Sturmian bounds for H₅⁴⁺ as a piece of the body-centred cubic lattice

Nuclei 1–5, each of charge 1, are fixed at (0,0,1), (0,2,1), (1,1,0), (2,0,1) and (2,2,1), in units of 3/√3. An electron in ℝ³, at distances r₁, …, r₅ from them, has H = −½Δ − 1/r₁ − … − 1/r₅ in atomic units. We enclose its ground energy E.

Bounds are rounded outwards (lower ones down, upper ones up), and the ratios Mv/v up for E's lower bound and down for its upper one. Gaps and percentages of −E come from the printed bounds.

The point group C₄v makes the sites within {1,2,4,5} equivalent. The table gives the distances Rᵢⱼ, the potential of the other charges Zⱼ, and ⟨H⟩ (rounded up) in each nucleus's own 1s orbital. Distances, overlaps and matrices are shown rounded, but used unrounded.
site | to 1 | to 2 | to 3 | to 4 | to 5 | Σ Zⱼ/Rᵢⱼ | 1s energy
1 | 0 | 3.46 | 3 | 3.46 | 4.90 | 1.11 | −1.60
3 | 3 | 3 | 0 | 3 | 3 | 1.33 | −1.82
Site 3 gives E ≤ −1.82, and merging all 5 units of charge gives E ≥ −12.5.

In the inner product of −½Δ + k²/2, k/rᵢ = Σₙ Pᵢₙ/n, where Pᵢₙ projects on the n² Sturmians of shell n about site i (hydrogen orbitals, all with exponent k). So H ≥ −k²/2 exactly when K = Σ ZᵢPᵢₙ/n is at most k (Birman–Schwinger). Past shell N, replacing 1/n by 1/(N+1) raises K and gives a lower bound on E, while replacing it by 0 gives an upper bound. As Σₙ Pᵢₙ = 1, either leaves a finite matrix.

For N = 1, K ≤ 2.5 + ½Σ ZᵢPᵢ₁, and that sum's nonzero eigenvalues are those of Mᵢⱼ = S(Rᵢⱼ)Zⱼ, with the overlap S(R) = (1+kR)e^(−kR). For a positive v, the top one lies between the least and greatest (Mv)ᵢ/vᵢ (Collatz–Wielandt). At k = 3.05, S(3) = 0.0011 and the rest are under 0.0005. With v = 1 the greatest ratio is 1.005. So K ≤ 2.5 + 1.005/2 ≤ 3.05, and E ≥ −4.65125.
For the upper bound, K ≥ Σ ZᵢPᵢ₁. At k = 1.27, S(3) = 0.107, S(3.46) = 0.066 and S(4.90) = 0.014. Here are M, with its columns summed over equivalent sites, and a v:
M | 1,2,4,5 | 3 | v | Mv/v
1 | 1.147 | 0.107 | 2 | 1.306
3 | 0.426 | 1 | 3 | 1.284
So K reaches 1.284 ≥ 1.27, and E ≤ −0.80645.

More shells, with k tuned, give these bounds in interval arithmetic. Only functions invariant under C₄v are needed, as the ground state is positive.
N | functions | tail 5/(N+1) | lower | upper | gap/(−E) | time
1 | 2 | 5/2 | −4.51 | −0.82 | 190% | 30 ms
2 | 7 | 5/3 | −2.76 | −1.16 | 82% | 20 ms
3 | 16 | 5/4 | −2.16 | −1.54 | 32% | 20 ms
4 | 30 | 1 | −2.02 | −1.80 | 11% | 20 ms
6 | 80 | 5/7 | −1.965 | −1.922 | 2.2% | 40 ms
8 | 166 | 5/9 | −1.954 | −1.934 | 1.0% | 70 ms
12 | 488 | 5/13 | −1.9490 | −1.9433 | 0.29% | 0.4 s
16 | 1076 | 5/17 | −1.9478 | −1.9450 | 0.14% | 1.6 s
19 | 1740 | 1/4 | −1.9474 | −1.9456 | 0.093% | 5.3 s
From N = 12 to 19 the gap falls like N^−2.5. The upper bound passes site 3's −1.82 by N = 6. An uncertified Ritz calculation in 251 Gaussians gives −1.9467.

A cut only misprices the weight beyond it. Here, uncertified, are the N = 19 trial state's weights ⟨Pᵢₙ⟩ in percent, the Gaussians' ⟨1/rᵢ⟩ = −∂E/∂Zᵢ, and the same derivative of the N = 2 lower bound.
site | n=1 | 2 | 3 | 4 | 5 | 6 | n>6 | ⟨1/rᵢ⟩ | at N=2
1 | 6.7 | 12.4 | 25.6 | 31.3 | 15.2 | 2.6 | 6.2 | 0.403 | 0.974
3 | 40.3 | 30.2 | 18.4 | 6.8 | 1.6 | 1.0 | 1.7 | 0.773 | 1.39
So ⟨−½Δ⟩ ≈ −1.947 + 4×0.403 + 0.773 ≈ 0.44. Cutting only some sites from 12 shells to 2 drops the lower bound from −1.949 to −2.729 for {1,2,4,5} (40% of −E) and −1.974 for {3} (1.3%).

Multiplying every length by t, at N = 12, with the nuclear repulsion U ≥ 2.896/t:
t | E | gap/(−E) | E + U at least
0.25 | [−5.2563, −5.2540] | 0.044% | 6.32
0.5 | [−3.2945, −3.2917] | 0.085% | 2.49
0.75 | [−2.4327, −2.4288] | 0.16% | 1.42
1 | [−1.9490, −1.9433] | 0.29% | 0.947
1.25 | [−1.6431, −1.6346] | 0.52% | 0.673
1.5 | [−1.437, −1.423] | 0.98% | 0.493
2 | [−1.192, −1.163] | 2.5% | 0.256